A sum of squares for a compass model on an open chain of eight sites

Each site has a spin ½ with Pauli matrices X, Y, Z, and a string is a product of these. Enclose the lowest eigenvalue E₀ of
  (a) H = X₁X₂ + Z₂Z₃ + X₃X₄ + Z₄Z₅ + X₅X₆ + Z₆Z₇ + X₇X₈
  (b) H = X₁X₂ + Y₂Y₃ − 2Z₃Z₄ + X₄X₅ − 2Z₅Z₆ + X₆X₇ + Z₇Z₈

Bounds are rounded outwards (lower ones down, upper ones up). Unless stated otherwise, percentages come from the rounded numbers as printed.

(a) Giving each term its own lowest eigenvalue, E₀ ≥ −7. The aim is to write the energy as a constant plus squares A†A, whose means cannot be negative. H is unchanged by the site permutation (1 8)(2 7)(3 6)(4 5). Average the ground state over the group that this generates, and write ≃ between operators that then have equal means. Then H ≃ 2X₁X₂ + 2Z₂Z₃ + 2X₃X₄ + Z₄Z₅. In A†A, two strings with real coefficients leave a cross term only if they commute, and a relative factor i reverses that. Take
  A₁ = 2 + 5Z₆Z₇ + iZ₄Y₅X₆ + 4iZ₆Y₇X₈
    A₁†A₁ = 46 + 20Z₆Z₇ − 10Z₄Y₅Y₆Z₇ + 40X₇X₈ ≃ 46 + 20Z₂Z₃ − 10Z₂Y₃Y₄Z₅ + 40X₁X₂
  A₂ = 2 + 2X₅X₆ + Z₆Z₇ − iZ₄Y₅X₆
    A₂†A₂ = 10 + 8X₅X₆ + 4Z₆Z₇ + 4Z₄Z₅ + 2Z₄Y₅Y₆Z₇ ≃ 10 + 8X₃X₄ + 4Z₂Z₃ + 4Z₄Z₅ + 2Z₂Y₃Y₄Z₅
Let W = A₁†A₁ + 5A₂†A₂, and compare it with the energy term by term:
operator | coefficient in W | in 20H
X₁X₂ | 40 | 40
Z₂Z₃ | 20 + 5·4 = 40 | 40
X₃X₄ | 5·8 = 40 | 40
Z₄Z₅ | 5·4 = 20 | 20
Z₂Y₃Y₄Z₅ | −10 + 5·2 = 0 | 0
1 | 46 + 5·10 = 96 | 0
So 20H ≃ W − 96. As ⟨W⟩ ≥ 0, E₀ ≥ −24/5 = −4.8.

For an upper bound, take these blocks side by side (unnormalized, with Z = 1 on ↑):
  |↑⟩ + |↓⟩ on site 1, with ⟨X₁⟩ = 1
  3|↑↑⟩ − 5|↑↓⟩ − 5|↓↑⟩ + 3|↓↓⟩ on sites 2 and 3, with ⟨X₂⟩ = ⟨X₃⟩ = −15/17, ⟨Z₂Z₃⟩ = −8/17
  3|↑↑⟩ − 5|↑↓⟩ + 5|↓↑⟩ − 3|↓↓⟩ on sites 4 and 5, with ⟨X₄⟩ = 15/17, ⟨X₅⟩ = −15/17, ⟨Z₄Z₅⟩ = −8/17
  3|↑↑⟩ − 5|↑↓⟩ + 5|↓↑⟩ − 3|↓↓⟩ on sites 6 and 7, with ⟨X₆⟩ = 15/17, ⟨X₇⟩ = −15/17, ⟨Z₆Z₇⟩ = −8/17
  |↑⟩ + |↓⟩ on site 8, with ⟨X₈⟩ = 1
A term's mean is the product of its parts' means in the blocks. This gives ⟨H⟩ = −15/17 − 8/17 + (−15/17)·(15/17) − 8/17 + (−15/17)·(15/17) − 8/17 − 15/17 = −1368/289 ≤ −4.7335.

Hence −4.8 ≤ E₀ ≤ −4.7335, a gap of 1.4% of the trial energy's depth below the spectrum's mean (at 0). Numerically (uncertified) E₀ ≈ −4.7588, so the lower bound has 62% of the slack. Of the unrounded lower bound's slack in the ground state, in shares rounded to add up, the squares in turn hold 70%, 30%.

(b) Term by term, E₀ ≥ −9. Take
  A₁ = 3 + 10X₆X₇ + iX₄Y₅Z₆ − 9iX₆Y₇Z₈
    A₁†A₁ = 191 + 60X₆X₇ + 20X₄Y₅Y₆X₇ + 180Z₇Z₈
  A₂ = 3 + 10Y₂Y₃ − 9iX₁Z₂Y₃ + 2iZ₃Y₄X₅
    A₂†A₂ = 194 + 60Y₂Y₃ + 180X₁X₂ − 40Y₂X₃Y₄X₅
  A₃ = 3Z₃ − 3Z₄ − iY₂X₃ − iY₄X₅
    A₃†A₃ = 20 − 18Z₃Z₄ + 6Y₂Y₃ + 6X₄X₅ + 2Y₂X₃Y₄X₅
  A₄ = 6Z₅ − 6Z₆ + iX₄Y₅ − 2iY₆X₇
    A₄†A₄ = 77 − 72Z₅Z₆ + 12X₄X₅ + 24X₆X₇ − 4X₄Y₅Y₆X₇
Let W = A₁†A₁ + A₂†A₂ + 20A₃†A₃ + 5A₄†A₄:
operator | in W | in 180H
X₁X₂ | 180 | 180
Y₂Y₃ | 60 + 20·6 = 180 | 180
Z₃Z₄ | 20·(−18) = −360 | −360
X₄X₅ | 20·6 + 5·12 = 180 | 180
Z₅Z₆ | 5·(−72) = −360 | −360
X₆X₇ | 60 + 5·24 = 180 | 180
Z₇Z₈ | 180 | 180
X₄Y₅Y₆X₇ | 20 + 5·(−4) = 0 | 0
Y₂X₃Y₄X₅ | −40 + 20·2 = 0 | 0
1 | 191 + 194 + 20·20 + 5·77 = 1170 | 0
So 180H = W − 1170. Thus E₀ ≥ −13/2 = −6.5.

For an upper bound, start from the uniform mixture with X₁X₂ = Z₇Z₈ = −1, Z₃Z₄ = Z₅Z₆ = 1. With c = cos θ and s = sin θ, U = exp(iθG/2) has U†PU = cP + i·sPG if P anticommutes with G. Apply U in turn for
  G = X₆Y₇Z₈, c₁ = 24/25, s₁ = −7/25
  G = Y₂X₃Z₄, c₂ = 24/25, s₂ = −7/25
  G = Z₃Y₄X₅, c₃ = 40/41, s₃ = 9/41
Only products of the fixed strings have nonzero means in the starting state, so ⟨X₁X₂⟩ = −c₂ = −24/25, ⟨Y₂Y₃⟩ = s₂c₃ = −56/205, ⟨Z₃Z₄⟩ = c₂c₃ = 192/205, ⟨X₄X₅⟩ = −c₂s₃ = −216/1025, ⟨Z₅Z₆⟩ = c₁c₃ = 192/205, ⟨X₆X₇⟩ = s₁ = −7/25, ⟨Z₇Z₈⟩ = −c₁ = −24/25. This gives ⟨H⟩ = −24/25 − 56/205 − 2·(192/205) − 216/1025 − 2·(192/205) − 7/25 − 24/25 = −6591/1025 ≤ −6.4302.

Hence −6.5 ≤ E₀ ≤ −6.4302, a gap of 1.1% of the trial energy's depth below the spectrum's mean (at 0). Numerically E₀ ≈ −6.4641, so the lower bound has 51% of the slack. The squares hold 8%, 36%, 26%, 30%.